Choosing N-representability conditions beyond P, Q and G: 7 electrons in 6 orbitals of the radical cation of carbonyl fluoride with its C–F3 and C–F4 bonds stretched to 1.45 Å

CF₂O⁺, the radical cation of carbonyl fluoride (SMILES O=C(F)F, with its heavy atoms numbered from the left), with its C–F3 and C–F4 bonds stretched from 1.29 to 1.45 Å. It lies in the yz plane. Bond lengths in Å: O–C 1.19. We keep 7 electrons in 6 delocalized ROHF/cc-pVDZ orbitals of the doublet, named by their main parts, and freeze the other 24. Filled in the mean field: 1 = σ(O–C) + sp(O), 2 = σ(O–C) − sp(O), 3 = πx(O–C). Half filled: 4 = py(O). Empty: 5 = πx*(O–C), 6 = σ*(O–C).

H = Σ h_pq E_pq + ½ Σ (pq|rs)(E_pq E_rs − δ_qr E_ps), where E_pq = a_p†a_q + b_p†b_q, and a and b annihilate up and down electrons. Our bounds are for this finite model, defined by these rounded integrals, with h_pq = h_qp, (pq|rs) = (qp|rs) = (rs|pq) and all others zero. All energies are in millihartree.
h11 = −6021, h22 = −5231, h33 = −4971, h44 = −5073, h55 = −3421, h66 = −3828, h12 = −6, h16 = −691, h26 = −268, h35 = −677
(11|11) = 846, (11|22) = 698, (11|33) = 714, (11|44) = 730, (11|55) = 522, (11|66) = 724, (22|22) = 811, (22|33) = 662, (22|44) = 702, (22|55) = 458, (22|66) = 601, (33|33) = 698, (33|44) = 661, (33|55) = 492, (33|66) = 612, (44|44) = 776, (44|55) = 445, (44|66) = 606, (55|55) = 563, (55|66) = 550, (66|66) = 699
(12|12) = 122, (13|13) = 123, (14|14) = 122, (15|15) = 28, (16|16) = 129, (23|23) = 49, (24|24) = 58, (25|25) = 31, (26|26) = 75, (34|34) = 33, (35|35) = 117, (36|36) = 36, (45|45) = 9, (46|46) = 34, (56|56) = 42
(11|12) = 77, (11|16) = 133, (11|26) = 16, (11|35) = 98, (22|12) = −72, (22|16) = 87, (22|26) = 84, (22|35) = 139, (33|12) = −6, (33|16) = 114, (33|26) = 31, (33|35) = 122, (44|12) = −36, (44|16) = 147, (44|26) = 58, (44|35) = 138, (55|12) = 60, (55|16) = −15, (55|26) = −55, (55|35) = −44, (66|12) = 93, (66|16) = 64, (66|26) = −22, (66|35) = 26
(12|16) = −17, (12|26) = −58, (12|35) = −66, (13|15) = 28, (13|23) = −27, (13|25) = −45, (13|36) = 28, (13|56) = 49, (14|24) = −45, (14|46) = 46, (15|23) = −27, (15|25) = −4, (15|36) = 26, (15|56) = −7, (16|26) = 65, (16|35) = 88, (23|25) = 21, (23|36) = −11, (23|56) = 8, (24|46) = −8, (25|36) = 5, (25|56) = −23, (26|35) = 66, (34|45) = 15, (36|56) = −3

How cheaply can we bound the energy E of the lowest doublet to within 0.3? The variational 2-RDM (two-electron reduced density matrix) lower bound, or bootstrap, is a semidefinite program. Its unknowns are the one- and two-body moments (expectation values), and it minimizes ⟨H⟩ under conditions that the true state meets. The moments that it finds, the minimizer, need not be those of any state. They can be taken real, and averaged over spin rotations and the changes of orbitals' signs that leave H unchanged. For an open shell, averaging over rotations makes the program smaller but the bound weaker. We start with the sum rules ⟨N⟩ = 7, ⟨E_pq N⟩ = 7⟨E_pq⟩ and ⟨S²⟩ = ¾, and with ⟨O†O⟩ ≥ 0 for every O that removes two electrons (the P condition), adds two (Q) or moves one (G). At each step we try further conditions, going on to larger ones, up to a limit, if none gains much. We shortlist them by their results, and from that list keep the cheapest that meets the target, or else the cheapest that gains at least three quarters as much as the best.

For orbital 1, say, α1 = a1†a1, β1 = b1†b1, α1′ = 1 − α1, n1 = E11, m1 = 2 − n1, q1 = n1 − 1, S1 is its spin, and z1, s1 and d1 project on zero, single and double occupation. A configuration lists the number of electrons in each orbital. The upper bound comes from a trial state, here the lowest doublet eigenvector, at −23526.860. Its main configurations, with their weights rounded down, are 222100 96.8%, 220120 1.0%, 221110 0.79%, 211111 0.42%, 121111 0.38%, 122101 0.11%. Numbers are computed in floating point unless they are called proved. Proved bounds are rounded outwards. Unproved energies and gains can be off by 1 in their last digit, as we round them so that they add up. Working uses the printed numbers, an expectation value given without working uses the unrounded moments, and a 0 may be a small number rounded.

Step 1. P, Q and G give −23533.744, which leaves a gap of 6.884. We show a few of the moments, rounded, in units of 10⁻⁴. We mostly pick ones that differ a lot from the trial state's, or that a test below depends on.
moment | meaning | trial state | minimizer
q4 | excess electrons in py(O) | 0 | 100
s4 | py(O) singly occupied | 10000 | 9897
z1 | orbital 1 empty | 12 | 30
z3 | πx(O–C) empty | 106 | 141
S1·S3 | spin correlation of orbital 1 and πx(O–C) | −16 | −40
S3·S4 | spin correlation of πx(O–C) and py(O) | 21 | 65
E61 | an electron from orbital 1 to σ*(O–C) | 114 | 101
Against the trial state, the minimizer changes the terms of H that move no electrons by +8.33. Among the others, it saves most on moving an electron from orbital 1 to σ*(O–C) (−3.98), then an electron from πx(O–C) to πx*(O–C) (−2.08), then two electrons from orbital 1 and πx(O–C) to πx*(O–C) and σ*(O–C) (−1.74).

Erdahl's T2 condition is ⟨O†O + OO†⟩ ≥ 0 for any sum O of products of a creator followed by two annihilators. The three-body terms cancel. The negative eigenvalues of the whole T2 matrix, over spin orbitals, add up to −2677 in those units, with most weight on products of the orbitals 3†16 (5%), 5†45 (4%), 6†36 (4%) and 1†16 (4%).

To find the numbered tests, we scan thousands of simple inequalities at the minimizer, and pick a few that it breaks, favouring short ones with a large estimated gain. For contrast, we sometimes add one that it meets.

(1) W = 2 S1·S3 + S1·S4 vanishes unless orbital 1 has an unpaired electron. If only orbital 3 has one too, W ≥ −3/2, and if only 4 has, W ≥ −¾. If both have, W is ¾ in the quartet and −¾ ± ½√3 in the doublets. So, rounding down, W ≥ −(13/8) s1.
⟨(13/8) s1 + 2 S1·S3 + S1·S4⟩ = (13/8)(42) + 2(−40) + (−19) ≈ −31, which is impossible. The trial state gives 58. Mixing in 31/89 ≈ 35% of the trial state would repair it, so alone it can close at most that much of the gap.

(2) Let T = S1 + S2 + S6, the spin of orbitals 1, 2 and 6, and X = s2 − s1 − s6. If just 2 is singly occupied, X = 1 and a spin is left over, so T² ≥ ¾. Otherwise X ≤ 0. So T² ≥ ¾X.
⟨T² − ¾X⟩ = ⟨(3/2) s1 + (3/2) s6 + 2 S1·S2 + 2 S1·S6 + 2 S2·S6⟩ = (3/2)(42) + (3/2)(70) + 2(−6) + 2(−15) + 2(−41) = 44, so it holds. The trial state gives 117.

(3) The spin of py(O) can couple to πx(O–C) only while that holds one electron, and S3·S4 is −¾ in a singlet and ¼ in a triplet. So S3·S4 ≤ ¼ s3.
⟨¼ s3 − S3·S4⟩ = ¼(197) − 65 = −15.75, which is impossible. The trial state gives 19. So alone it can close at most 15.75/34.75 ≈ 45% of the gap.

T2′ extends T2 by letting each of its two squares add its own single annihilators, on any of the same orbitals, to O. Braces limit O to some orbitals. Three sets in braces give the orbitals for each of O's three factors. Doublet or quartet limits O to that spin. We can ask that a few orbitals have a positive reduced density matrix, with only the electron numbers and spins that the other orbitals can complete. Its higher moments are new unknowns, shared with any other condition on those orbitals.
A condition's cost is its number of Lagrange multipliers: one for an equation or inequality, and r(r + 1)/2 for each spin block with r rows, which makes 2034 for P, Q and G. Its least eigenvalue is that of its matrix at the current minimizer, in the moments' units, with a row for each distinct product of operators. Its gain is the rise in the bound when we add it and solve again. A density matrix has a row for each allowed state. Higher moments are chosen to make the least eigenvalue as large as possible, even where kept conditions share them.
To search for good orbitals for a type of condition, we estimate the gains of many choices, solve with up to three of the most promising, and list the best. Other candidates may just take the orbitals of a numbered test. In all we solve with 18 conditions, and list 9.
condition | cost | least eigenvalue | gain
(1) alone | 1 | – | 0.148
(3) alone | 1 | – | 0.064
density matrix of {3,4} | 15 | −8.1 | 0.064
quartet T2 on {1,2,6} | 45 | −8.9 | 0.272
T2′ on {1,3} | 81 | −5.7 | 0.068
density matrix of {1,3,4} | 104 | −2.1 | 0.320
density matrix of {3,4,5} | 104 | −7.3 | 1.128
T2′ on {3,5}†{4}{3,5} | 115 | −83 | 0.780
T2 on {1,3,5,6}†{4}{1,2,6} | 378 | −44 | 1.338
We keep the density matrix of {3,4,5}, and the gap falls to 5.756.

Step 2.
moment | meaning | trial state | minimizer
d6 | σ*(O–C) doubly occupied | 32 | 51
q4 | excess electrons in py(O) | 0 | 75
s4 | py(O) singly occupied | 10000 | 9924
E61 | an electron from orbital 1 to σ*(O–C) | 114 | 94
E41E64 | electrons from orbital 1 to py(O) and from py(O) to σ*(O–C) | −495 | −790

The negative eigenvalues of T2 add up to −1839, led by 3†16 (5%), 6†36 (5%), 6†56 (5%) and 1†16 (5%).

(4) This tests the amplitude for moving an electron from orbital 1 to orbital 2 with the T2 operators u = b6†a2a6, v = b6†a1a6 and w = b5†a2a5, writing (u,v) for ⟨u†v + vu†⟩.
(u,u) = ⟨α2α6β6′ + α2′α6′β6⟩ = ⟨½ n6 − d6 + ⅔ S2·S6⟩ = ½(173) − 51 + ⅔(−40) ≈ 8.8
(v,v) = ⟨α1α6β6′ + α1′α6′β6⟩ = ⟨½ n6 − d6 + ⅔ S1·S6⟩ = ½(173) − 51 + ⅔(−16) ≈ 24.8
(w,w) = ⟨α2α5β5′ + α2′α5′β5⟩ = ⟨½ n5 − d5 + ⅔ S2·S5⟩ = ½(423) − 115 + ⅔(14) ≈ 106
(u,v) = ⟨a2†a1α6 − a2†a1β6⟩ = ⟨−⅙ E21n6 − ⅓ E61E26⟩ = −⅙(−107) − ⅓(120) ≈ −22.2
(u,w) = ⟨−a5†b6†b5a6⟩ = ⟨⅔ S5·S6⟩ = ⅔(−39) = −26
(v,w) = 0
For O = 3u + 2v + w, (O,O) = 9(8.8) + 4(24.8) + 106 + 12(−22.2) + 6(−26) + 4(0) = −138, which is impossible. The trial state gives 147. So alone it can close at most 138/285 ≈ 48% of the gap.

(5) This tests the amplitude for moving an electron from orbital 1 to σ*(O–C) with the T2 operators u = E46a1, v = E41a1 and w = E46a6.
(u,u) = ⟨½ m1 + ½ n6 + ½ m1q4 − ½ m1n6 − ½ q4n6 − 2 S4·S6⟩ = ½(101) + ½(173) + ½(9) − ½(170) − ½(39) − 2(7) = 23
(v,v) = ⟨½ − ½ m1 − ½ q4 + z1 + ½ m1q4⟩ = 5000 − ½(101) − ½(75) + 28 + ½(9) = 4944.5
(w,w) = ⟨½ + ½ q4 − ½ n6 + d6 − ½ q4n6⟩ = 5000 + ½(75) − ½(173) + 51 − ½(39) = 4982.5
(u,v) = ⟨½ E61 − ½ E61m1 + ½ E41E64⟩ = ½(94) − ½(−4) + ½(−790) = −346
(u,w) = ⟨−½ E61 + ½ E61n6 − ½ E61q4 − ½ E41E64⟩ = −½(94) + ½(−8) − ½(7) − ½(−790) = 340.5
(v,w) = ⟨½ E61²⟩ = ½(−812) = −406
For O = 16u + v − w, (O,O) = 256(23) + 4944.5 + 4982.5 + 32(−346) − 32(340.5) − 2(−406) = −5341, which is impossible. The trial state gives 16146. So alone it can close at most 5341/21487 ≈ 25% of the gap.

We solve with 15 conditions, and list 9.
condition | cost | least eigenvalue | gain
(5) alone | 1 | – | 0.144
(4) alone | 1 | – | 0.273
(4) with any coefficients | 6 | −11 | 0.325
T2 on {4}†{1,6}{1,6} | 11 | −20 | 0.498
T2 on {1,6}†{4}{1,2,6} | 99 | −35 | 1.103
density matrix of {1,4,6} | 104 | −2.4 | 1.151
T2′ on {1,6}†{4}{1,6} | 115 | −27 | 0.745
quartet T2 on {1,2,3,6} | 300 | −19 | 0.872
density matrices of {1,2,6}, {1,3,6} and {1,4,6} | 312 | −2.4 | 2.219
We keep the density matrices of {1,2,6}, {1,3,6} and {1,4,6}, and the gap falls to 3.537.

Step 3.
moment | meaning | trial state | minimizer
q4 | excess electrons in py(O) | 0 | 37
s4 | py(O) singly occupied | 10000 | 9962
m2m3 | holes in orbital 2 times holes in πx(O–C) | 48 | 100
m2n6 | holes in orbital 2 times electrons in σ*(O–C) | 96 | 139
E51E63 | electrons from orbital 1 to πx*(O–C) and from πx(O–C) to σ*(O–C) | 89 | −158

T1 is like T2, but for products of three annihilators. The negative eigenvalues of T1 add up to −299, led by 246 (9%), 256 (9%), 156 (8%) and 126 (8%). Those of T2 add up to −1384, led by 3†26 (6%), 6†56 (5%), 6†36 (4%) and 5†16 (4%).

(6) This tests the amplitude for moving a pair from orbital 2 to πx(O–C) with the T2 operators u = E36a2, v = E32a6, w = E23a6 and x = E26a3.
(u,u) = ⟨m2 − ½ m2m3 − ½ m2n6 + ½ m3n6 − 2 S3·S6⟩ = 18
(v,v) = ⟨m2 − ½ m2m3 − ½ m2n6 + ½ m3n6 − 2 S2·S3⟩ = 61
(w,w) = ⟨m3 − ½ m2m3 + ½ m2n6 − ½ m3n6 − 2 S2·S3⟩ = 377
(x,x) = ⟨m3 − ½ m2m3 + ½ m2n6 − ½ m3n6 − 2 S2·S6⟩ = 455
(u,v) = ⟨−½ m2 + ¼ m2m3 + ¼ m2n6 − ¼ m3n6 + S2·S3 − S2·S6 + S3·S6⟩ = 30
(u,w) = ⟨−½ E32²⟩ = −38
(u,x) = ⟨−½ E32²⟩ = −38
(v,w) = ⟨E32²⟩ = 75
(v,x) = ⟨−½ E32²⟩ = −38
(w,x) = ⟨−½ m3 + ¼ m2m3 − ¼ m2n6 + ¼ m3n6 + S2·S3 + S2·S6 − S3·S6⟩ = −249
For O = 8u − 4v + 3w + 2x, (O,O) = 64(18) + 16(61) + 9(377) + 4(455) − 64(30) + 48(−38) + 32(−38) − 24(75) − 16(−38) + 12(−249) = −1799, which is impossible. The trial state gives 1592. So alone it can close at most 1799/3391 ≈ 53% of the gap.

(7) This tests the amplitude for moving an electron from orbital 1 to orbital 2 with the T2 operators u = a3†a2a6, v = a3†a1a6, w = b3†b1a6 and x = b2†b3a6.
(u,u) = ⟨α2α3′α6 + α2′α3α6′⟩ = ⟨½ m2 − ¼ m2m3 − ¼ m2n6 + ¼ m3n6 − ⅓ S2·S3 + ⅓ S2·S6 − ⅓ S3·S6⟩ = 9
(v,v) = ⟨α1α3′α6 + α1′α3α6′⟩ = ⟨½ m1 − ¼ m1m3 − ¼ m1n6 + ¼ m3n6 − ⅓ S1·S3 + ⅓ S1·S6 − ⅓ S3·S6⟩ = 28
(w,w) = ⟨β1β3′α6 + β1′β3α6′⟩ = ⟨½ m1 − ¼ m1m3 − ¼ m1n6 + ¼ m3n6 − ⅓ S1·S3 − ⅓ S1·S6 + ⅓ S3·S6⟩ = 53
(x,x) = ⟨β2′β3α6 + β2β3′α6′⟩ = ⟨½ m3 − ¼ m2m3 + ¼ m2n6 − ¼ m3n6 − ⅓ S2·S3 + ⅓ S2·S6 − ⅓ S3·S6⟩ = 167
(u,v) = ⟨−a2†a1 + a2†a1α3′ + a2†a1α6⟩ = ⟨−½ E21 + ⅙ E21m3 + ⅙ E21n6 + ⅙ E23E31 − ⅙ E61E26⟩ = −12
(u,w) = ⟨a2†b3†b1a3⟩ = ⟨−⅙ E21m3 + ⅓ E23E31⟩ = 12
(u,x) = ⟨a3†b3†b2a2⟩ = ⟨½ E32²⟩ = 38
(v,w) = ⟨a1†b3†b1a3⟩ = ⟨−⅔ S1·S3⟩ = 21
(v,x) = ⟨a3†b3†b2a1⟩ = ⟨½ E31E32⟩ = 1
(w,x) = 0
For O = 5u + 3v − 2w − x, (O,O) = 25(9) + 9(28) + 4(53) + 167 + 30(−12) − 20(12) − 10(38) − 12(21) − 6(1) + 4(0) = −382, which is impossible. The trial state gives 173. So alone it can close at most 382/555 ≈ 69% of the gap.

We solve with 24 conditions, and list 11.
condition | cost | least eigenvalue | gain
(6) alone | 1 | – | 0.077
(7) alone | 1 | – | 0.198
T2′ on {1,2} | 81 | 3.7 | 0.000
T2 on {2,3}†{6}{1,2,3} | 99 | −12 | 0.238
density matrix of {2,3,6} | 104 | −0.91 | 0.319
T2′ on {4}†{1,6}{1,2,6} | 142 | −18 | 0.317
quartet T2 on {1,2,3,6} | 300 | −13 | 0.350
density matrices of {2,3,5}, {2,3,6}, {2,4,6} and {3,5,6} | 416 | −0.96 | 0.575
quartet T2 on {2,3,5,6}†{1,3,6}{2,3,5,6} | 666 | −15 | 0.792
T1 on {1,2,3,5,6} | 875 | −18 | 1.443
T2′ on {1,3,5,6}†{6}{1,2,3,5,6} | 1217 | −14 | 0.695
We keep T1 on {1,2,3,5,6}, and the gap falls to 2.094.

Step 4.
moment | meaning | trial state | minimizer
q4 | excess electrons in py(O) | 0 | 41
s4 | py(O) singly occupied | 10000 | 9951
S2·S4 | spin correlation of orbital 2 and py(O) | −2 | 17
S2·S6 | spin correlation of orbital 2 and σ*(O–C) | −32 | −40
E62E53 | electrons from orbital 2 to σ*(O–C) and from πx(O–C) to πx*(O–C) | −1259 | −1370
Against the trial state, the minimizer changes the terms of H that move no electrons by +3.05. Among the others, it saves most on moving two electrons from orbital 2 and πx(O–C) to πx*(O–C) and σ*(O–C) (−1.47), then two electrons from orbital 1 and πx(O–C) to πx*(O–C) and σ*(O–C) (−0.93), then an electron from πx(O–C) to πx*(O–C) (−0.51).

The negative eigenvalues of T2 add up to −420, led by 6†46 (5%), 6†56 (5%), 4†26 (5%) and 6†36 (5%).

(8) This tests the amplitude for moving an electron from orbital 1 to σ*(O–C) with the T2′ operators u = a2E24, v = E64a6, w = a1E14 and x = E14a6.
(u,u) = ⟨m2 − z2 − 2 S2·S4⟩ = 52
(v,v) = ⟨n6 − d6 − 2 S4·S6⟩ = 117
(w,w) = ⟨m1 − z1 − 2 S1·S4⟩ = 86
(x,x) = ⟨1 − ½ m1 − q4 − ½ n6 + ½ m1q4 + ½ m1n6 + ½ q4n6 − 2 S1·S4⟩ = 9929
(u,v) = ⟨−¼ m2n6 + S2·S6⟩ = −70
(u,w) = ⟨¼ m1m2 + S1·S2⟩ = −1
(u,x) = ⟨−½ E62E21⟩ = −1
(v,w) = ⟨−¼ m1n6 + S1·S6⟩ = −52
(v,x) = ⟨E61 − ½ E61n6 + E41E64⟩ = −423
(w,x) = ⟨−½ E61 + ½ E61m1 + ½ E61q4⟩ = −58
For O = 20u + 18v + 11w + x, (O,O) = 400(52) + 324(117) + 121(86) + 9929 + 720(−70) + 440(−1) + 40(−1) + 396(−52) + 36(−423) + 22(−58) = −8933, which is impossible. The trial state gives 14125.

We solve with 11 conditions, and list 6.
condition | cost | least eigenvalue | gain
T2 on {1,2,6}†{4}{1,2,6} | 216 | −23 | 0.507
quartet T2 on {1,2,3,6} | 300 | −3.8 | 0.112
T2′ on {1,2,6}†{4}{1,2,6} | 396 | −23 | 0.509
density matrices of {1,2,3}, {1,2,4}, {1,2,5} and {2,4,6} | 416 | −0.81 | 0.118
quartet T2 on {2,3,5,6}†{1,3,6}{2,3,5,6} | 666 | −4.6 | 0.185
density matrix of {1,2,4,6} | 846 | −0.71 | 0.717
We keep the density matrix of {1,2,4,6}, and the gap falls to 1.377.

Step 5.
moment | meaning | trial state | minimizer
q4 | excess electrons in py(O) | 0 | 26
s4 | py(O) singly occupied | 10000 | 9972
m3q4 | holes in πx(O–C) times excess electrons in py(O) | 0 | 27
E61 | an electron from orbital 1 to σ*(O–C) | 114 | 111
E51E63 | electrons from orbital 1 to πx*(O–C) and from πx(O–C) to σ*(O–C) | 89 | −26

The negative eigenvalues of T1 add up to −19, led by 345 (29%), 146 (13%), 246 (11%) and 166 (8%). Those of T2 add up to −134, led by 3†16 (7%), 3†26 (6%), 1†16 (5%) and 6†56 (5%).

(9) While orbital 1 holds one electron, the other orbitals have spin 0 or 1, to make ½ in all. Then S1·S = ½(S² + S1² − (S − S1)²) is ¾ or −¼. So S1·S ≥ −¼ s1.
⟨S1·S⟩ = ⟨¾ s1 + S1·S2 + S1·S3 + S1·S4 + S1·S5 + S1·S6⟩ = ¾(58) + (−7) + (−24) + (−8) + 11 + (−19) = −3.5
⟨¼ s1 + S1·S⟩ = ¼(58) + (−3.5) = 11, so it holds. The trial state gives 19.

Three-positivity is ⟨O†O⟩ ≥ 0 for every O with terms of degree one and three, with the three-body moments as new unknowns.
We solve with 22 conditions, and list 12.
condition | cost | least eigenvalue | gain
T2′ on {1,2} | 81 | 2.8 | 0.000
density matrix of {1,2,5} | 104 | 0.05 | 0.006
T2′ on {1,2,6}†{4}{1,2,6} | 396 | 0.59 | 0.000
density matrices of {1,2,3}, {1,2,5}, {1,3,4} and {1,3,5} | 416 | 0.03 | 0.008
density matrix of {1,2,3,6} | 846 | −0.09 | 0.338
three-positivity on {1,2,5} | 1094 | 0.39 | 0.005
T2 on {3,5,6}†{1,5,6}{1,2,5,6} | 1206 | −2.9 | 0.049
density matrices of {1,2,3,6} and {1,2,5,6} | 1692 | −0.09 | 0.376
T2 on {1,3,5,6}†{1,6}{1,2,3,5,6} | 2486 | −3.4 | 0.087
all of T1 | 2695 | −5.2 | 0.236
quartet T2 | 4095 | −2.1 | 0.048
T2′ on {1,3,5,6}†{1,2,5,6}{1,2,3,5,6} | 6491 | −5.3 | 0.286
The last addition has cut the gain of T2′ on {1,2,6}†{4}{1,2,6} from 0.509 to 0.000. We keep the density matrix of {1,2,3,6}, and the gap falls to 1.039.

Step 6.
moment | meaning | trial state | minimizer
q4 | excess electrons in py(O) | 0 | 22
s4 | py(O) singly occupied | 10000 | 9976
m3q4 | holes in πx(O–C) times excess electrons in py(O) | 0 | 23
E61 | an electron from orbital 1 to σ*(O–C) | 114 | 111
E51E63 | electrons from orbital 1 to πx*(O–C) and from πx(O–C) to σ*(O–C) | 89 | 1

The negative eigenvalues of T2 add up to −58, led by 1†16 (9%), 3†16 (7%), 6†46 (5%) and 1†13 (5%).

condition | cost | least eigenvalue | gain
density matrices of {1,2,3,6} and {1,2,5,6} | 1692 | −0.02 | 0.038
quartet T2 | 4095 | −1.2 | 0.019
three-positivity on {1,2,3,5,6} | 21330 | −3.7 | 0.775
all of T2 | 27531 | −3.7 | 0.376
We keep three-positivity on {1,2,3,5,6}, and the gap falls to 0.264.

These six additions cost 24313, and meet the target. Leaving out each addition in turn would lose 0.402, 0.000, 0.000, 0.202, 0.003 and 0.775. So T1 on {1,2,3,5,6}, the costliest that the target can spare, could now be dropped, which would save 875 and leave a gap of 0.264. For comparison, P, Q and G would leave 1.514 with all of T1 at a cost of 2695, or 0.192 with all of T2′ at a cost of 30201.

For the member of the multiplet with Sz = S, which S₊ annihilates, instead of the average over rotations, P, Q and G alone would cost 5772 and leave an energy gap of 2.001.

For the conditions that we kept, the Lagrange multipliers write H as a constant plus terms with nonnegative expectation values (a sum-of-squares certificate, too long to print). Rounding them and the trial state, checking in exact arithmetic and rounding the result outwards proves −23527.125 ≤ E ≤ −23526.860.
Evaluating the certificate in the trial state shows where the remaining gap is, rounded so as to add up: 0.090 in G, 0.047 in the density matrix of {3,4,5}, 0.077 in the density matrix of {1,2,4,6}, 0.003 in the density matrix of {1,2,3,6} and 0.047 in three-positivity on {1,2,3,5,6}. The other conditions have under 0.001 each.